Ground-state energy of a 3:1 mixture of parallel dipoles with Z = 1 and 13 in 2 dimensions

Classical parallel dipoles of the species P and Q, with moments Z = 1 and 13, fill a plane in the proportions 3:1. The pair energy is Z_i Z_j/r³. The dipoles are normal to the plane, and there is one per unit area on average. Bound E₀, the infimum of the energy per formula unit P₃Q over all periodic arrangements, with any cell.

Bounds are rounded outwards (lower ones down, upper ones up). Gaps and other differences come from the printed bounds.

Write 1/r³ = (2/√π) ∫ √τ exp(−τr²) dτ. Each Gaussian is nonnegative and so is its transform, so it contributes at least the larger of 0 and ½[64π/τ − 172], from the mean density and ΣZ² = 172. They cross at τ = (16/43)π. Integrating gives Onsager's smearing bound, E₀ ≥ (4π/3) × 172 × (16/43)^(3/2) ≥ 163.5.

A crystal with the energy ε per particle at density 1 has ερ^(3/2) at density ρ. Coexisting crystals at equal pressure then have the mean energy ⟨ε^(2/5)⟩^(5/2), so the table gives ε^(2/5). It has the pure crystals and the best compounds tried (overall or for this composition), whose free parameters are tuned within a range.
formula | structure type | if unmixed | change | value, at most
P | triangular | – | – | 1.81637
Q | triangular | – | – | 14.13700
PQ | checkerboard | 7.97669 | −0.11 | 7.86897
P₂Q | double rows (b/a = 2.19) | 5.92325 | −0.12 | 5.79844
P₂Q | centred honeycomb | 5.92325 | −0.12 | 5.80216
P₃Q | centred kagome | 4.89653 | −0.072 | 4.82483
P₄Q | squares in squares | 4.28050 | −0.12 | 4.16270
P₆Q | triangles in triangles | 3.57646 | −0.10 | 3.47222
The lowest combination with the right composition is (1/2) P₂Q + (1/2) P₄Q, with E ≤ 199.41. Here P₂Q is c2mm with a = 1.826 and b/a = 2.185, P at (0, 0.296), Q at (0, 0). Here P₄Q is p4mm with a = 2.088, Q at (0, 0), P at (0.252, 1/2).

More generally, replace each pair energy by a smooth h_ij(r) that is no larger. If the matrix of Fourier transforms ĥ_ij(k) is positive semidefinite, the sum of h over all pairs and self-pairs is a sum of squares over k, so keeping k = 0 alone gives E₀ ≥ [Σ n_i n_j ĥ_ij(0)/4 − Σ n_i h_ii(0)]/2, where n = 3, 1. A semidefinite program takes h_ij as a Gaussian-smoothed pair energy plus a polynomial in r² times a Gaussian, and interval arithmetic verifies it. Its dual is the relaxed optimum, a set of neighbour shells (uncertified, and counted only above 0.02 neighbours) that no crystal need have. The table has the nearest shell of each kind of pair. Gaps are relative to the size of the upper bound.
method | P around P | Q around P | Q around Q | lower bound | gap | seconds (per Gaussian width)
Gaussians | – | – | – | 163.5 | 18% | –
degree 3 | 2.41 at 0.83 | 4.92 at 1.34 | – | 196.22 | 1.6% | 0.5
degree 7 | 1.94 at 0.80 | 2.86 at 1.22 | 3.33 at 2.02 | 197.79 | 0.81% | 0.9
degree 15 | 2.04 at 0.80 | 2.78 at 1.22 | 1.5 at 1.92 | 197.92 | 0.75% | 1.2
degree 25 | 2.1 at 0.80 | 2.75 at 1.22 | 1.44 at 1.90 | 197.95 | 0.73% | 3.6
So 197.95 ≤ E₀ ≤ 199.41. For comparison, P₂Q has 2 P around P at 0.98, 1 Q around P at 1.18 and 2 Q around Q at 1.83; P₄Q has 2 P around P at 0.73, 2 Q around P at 1.17 and 4 Q around Q at 2.09.

Do the species mix? For one species with Z = 1 at density 1, the same method proves an energy ε of at least 4.4463725 per particle. By scaling, a fully separated state, whatever its crystals, has E ≥ 4[Σ n (Z²ε)^(2/5)/4]^(5/2) ≥ 212.21, and the pure crystals above give E ≤ 212.22. The combination above is lower, so mixing saves between 12.8 and 14.27 per formula unit.